A Delsarte–Yudin test of 4 mutually unbiased bases in dimension 7 as a ground state of 1/r³ on ℂP⁶

N = 28 pure states of a system with 7 levels act as classical particles. Unit vectors x and y have the distance r = √(1 − |⟨x,y⟩|²). The energy E sums 1/r³ over all 378 pairs, and E₀ is its minimum. The candidate is 4 of the 8 mutually unbiased bases that are known to exist here.

Bounds are rounded outwards (lower ones down, upper ones up). Unlike other decimals, differences from a bound (also as percentages) use its printed value.

A vector is orthogonal to the 6 others of its basis, and has squared overlap 1/7 with the 21 in other bases.

With t = |⟨x,y⟩|², a pair has f(t) = 1/(1 − t)^(3/2). The zonal polynomials of ℂP⁶ are P₁ = (7t − 1)/6, P₂ = (36t² − 16t + 1)/21, P₃ = (165t³ − 135t² + 27t − 1)/56, … Decimals are calculated from unrounded values, and then rounded.
t | partners n | f | P₁ | P₂ | P₃
0 | 6 | 1 | −1/6 | 1/21 | −1/56
1/7 | 21 | 1.26014 | 0 | −9/343 | 25/2401
So E/N = ½ Σ n f = 16.2315. The candidate's structure factors S_k = 1 + Σ n P_k are S₁ = 0, S₂ = 36/49, S₃ = 1525/1372, so it's a 1-design. Any configuration's S_k are sums of squares, and for h = Σ c_k P_k,
2E/N = 28c₀ − h(1) + Σ n (f − h) + Σ_(k≥1) c_k S_k.
A bound needs h ≤ f and c₁, c₂, … ≥ 0.

Interpolating f at its own 0, 1/7, 1/7 gives Newton coefficients 1, 1.82101, 2.68971, and h = 1.30131 + 2.25616 P₁ + 1.569 P₂. It proves E₀/N ≥ 15.655, and misses the candidate by (c₂S₂)/2 ≈ 0.58.

With S₁ = 0 the 27 partners have the mean t = 1/9, so Jensen's inequality suggests a tangent there. At t = 1/9, f = 1.19324 and f′ = 2.0136, so the tangent is h = 1.25717 + 1.72594 P₁. The slack f − h = (t − 1/9)² f⁽²⁾(ξ)/2 is nonnegative, like every derivative of f. Hence E₀/N ≥ (28c₀ − h(1))/2 ≈ (28 × 1.25717 − 2.98311)/2, and
16.108 ≤ E₀/N ≤ 16.232.

These bounds differ by 0.124, which is 7.0% of the 1.77 saved over random positions. Of the slack, 74.5% comes from t = 0 and 25.5% from t = 1/7. The candidate is not a ground state: numerical descent reaches a verified E/N ≤ 16.109, which is below the candidate's E/N by 0.123, or 99% of the gap. So 16.108 ≤ E₀/N ≤ 16.109.